Testing eleven moments of four fermion modes

The c are fermion operators, and n = c†c. Does any state have these means?
  (a) ⟨n₁⟩ = 0.5, ⟨n₂⟩ = 0.5, ⟨n₃⟩ = 0.5, ⟨n₁n₂⟩ = 0.4, ⟨n₂n₄⟩ = 0, ⟨n₃n₄⟩ = 0.4, ⟨c†₂c₃⟩ = 0.1, ⟨n₃c†₁c₂⟩ = 0, ⟨n₃c†₂c₄⟩ = −0.3, ⟨n₄c†₂c₃⟩ = 0, ⟨c†₁c†₄c₃c₂⟩ = 0.1
  (b) ⟨n₁⟩ = 0.72, ⟨n₂⟩ = 0.52, ⟨n₃⟩ = 0.18, ⟨n₁n₂⟩ = 0.32, ⟨n₂n₄⟩ = 0.18, ⟨n₃n₄⟩ = 0.08, ⟨c†₂c₃⟩ = 0.28, ⟨n₃c†₁c₂⟩ = 0.04, ⟨n₃c†₂c₄⟩ = −0.04, ⟨n₄c†₂c₃⟩ = 0.12, ⟨c†₁c†₄c₃c₂⟩ = 0.18
  (c) ⟨n₁⟩ = 0.3, ⟨n₂⟩ = 0.7, ⟨n₃⟩ = 0.7, ⟨n₁n₂⟩ = 0.05, ⟨n₂n₄⟩ = 0.2, ⟨n₃n₄⟩ = 0.05, ⟨c†₂c₃⟩ = 0, ⟨n₃c†₁c₂⟩ = −0.3, ⟨n₃c†₂c₄⟩ = −0.15, ⟨n₄c†₂c₃⟩ = −0.1, ⟨c†₁c†₄c₃c₂⟩ = 0.15
  (d) ⟨n₁⟩ = 0.1, ⟨n₂⟩ = 0.85, ⟨n₃⟩ = 0.9, ⟨n₁n₂⟩ = 0, ⟨n₂n₄⟩ = 0.05, ⟨n₃n₄⟩ = 0.05, ⟨c†₂c₃⟩ = −0.05, ⟨n₃c†₁c₂⟩ = 0.2, ⟨n₃c†₂c₄⟩ = 0.2, ⟨n₄c†₂c₃⟩ = −0.05, ⟨c†₁c†₄c₃c₂⟩ = 0.2

(a) For A = x₁·c†₂c₁ + x₂·n₃ + x₃·c†₄c₂ + x₄·c†₄c₃ with real x, every state has ⟨A†A⟩ = xᵀMx ≥ 0 (the G condition). Here Mᵢⱼ is the real part of ⟨Oᵢ†Oⱼ⟩, for the operators O in A. The given means are real, so the adjoint of each operator has the same mean:
  M₁₁ = ⟨n₁⟩ − ⟨n₁n₂⟩; M₁₂ = ⟨n₃c†₁c₂⟩; M₁₃ = 0; M₁₄ = ⟨c†₁c†₄c₃c₂⟩
  M₂₂ = ⟨n₃⟩; M₂₃ = ⟨n₃c†₂c₄⟩; M₂₄ = 0
  M₃₃ = ⟨n₂⟩ − ⟨n₂n₄⟩; M₃₄ = ⟨c†₂c₃⟩ − ⟨n₄c†₂c₃⟩
  M₄₄ = ⟨n₃⟩ − ⟨n₃n₄⟩
With the given numbers, M = [[0.1, 0, 0, 0.1], [0, 0.5, −0.3, 0], [0, −0.3, 0.5, 0.1], [0.1, 0, 0.1, 0.1]]. No principal 2 × 2 minor is negative. Completing squares,
  10xᵀMx = (x₁ + x₄)² + (1/5)(5x₂ − 3x₃)² + (1/80)(16x₃ + 5x₄)² − (5/16)x₄².

The squared forms are independent, so a negative coefficient makes xᵀMx negative for some x, and no state has these means. For example, A = n₃ + 3c†₂c₁ + c†₄c₂ − 3c†₄c₃ demands 9⟨n₁⟩ + ⟨n₂⟩ + 10⟨n₃⟩ − 6⟨c†₂c₃⟩ − 9⟨n₁n₂⟩ − ⟨n₂n₄⟩ − 9⟨n₃n₄⟩ + 6⟨n₃c†₁c₂⟩ + 2⟨n₃c†₂c₄⟩ + 6⟨n₄c†₂c₃⟩ − 18⟨c†₁c†₄c₃c₂⟩ ≥ 0, but 9·0.5 + 0.5 + 10·0.5 − 6·0.1 − 9·0.4 − 9·0.4 + 2·(−0.3) − 18·0.1 = −0.2.

(b) With the given numbers, M = [[0.4, 0.04, 0, 0.18], [0.04, 0.18, −0.04, 0], [0, −0.04, 0.34, 0.16], [0.18, 0, 0.16, 0.1]]. Completing squares,
  50xᵀMx = (1/5)(9x₁ + 8x₃ + 5x₄)² + (1/9)(2x₁ + 9x₂ − 2x₃)² + (1/6795)(151x₁ − 628x₃)² − (8197/151)x₃².

No state has these means: A = c†₂c₁ + c†₄c₂ − 2c†₄c₃ demands ⟨n₁⟩ + ⟨n₂⟩ + 4⟨n₃⟩ − 4⟨c†₂c₃⟩ − ⟨n₁n₂⟩ − ⟨n₂n₄⟩ − 4⟨n₃n₄⟩ + 4⟨n₄c†₂c₃⟩ − 4⟨c†₁c†₄c₃c₂⟩ ≥ 0, but 0.72 + 0.52 + 4·0.18 − 4·0.28 − 0.32 − 0.18 − 4·0.08 + 4·0.12 − 4·0.18 = −0.22.

(c) With the given numbers, M = [[0.25, −0.3, 0, 0.15], [−0.3, 0.7, −0.15, 0], [0, −0.15, 0.5, 0.1], [0.15, 0, 0.1, 0.65]]. Completing squares,
  20xᵀMx = (1/5)(5x₁ − 6x₂ + 3x₄)² + (1/10)(−3x₂ + 10x₃ + 2x₄)² + (1/30)(7x₂ + 18x₄)² + (64/15)x₂².

No square has a negative coefficient, which proves nothing by itself. But the means are those of −|1100⟩ − 2|1010⟩ + |1001⟩ + 3|0110⟩ − 2|0101⟩ + |0011⟩ (created in the order of the modes), of squared norm 20.

(d) With the given numbers, M = [[0.1, 0.2, 0, 0.2], [0.2, 0.9, 0.2, 0], [0, 0.2, 0.8, 0], [0.2, 0, 0, 0.85]]. Completing squares,
  20xᵀMx = (x₂ + 4x₃)² + (1/17)(4x₁ + 17x₂)² + (2/153)(9x₁ + 34x₄)² + (17/9)x₄².

The means pass, and are those of |1010⟩ + |1001⟩ + 4|0110⟩ + |0101⟩ − |0011⟩, of squared norm 20.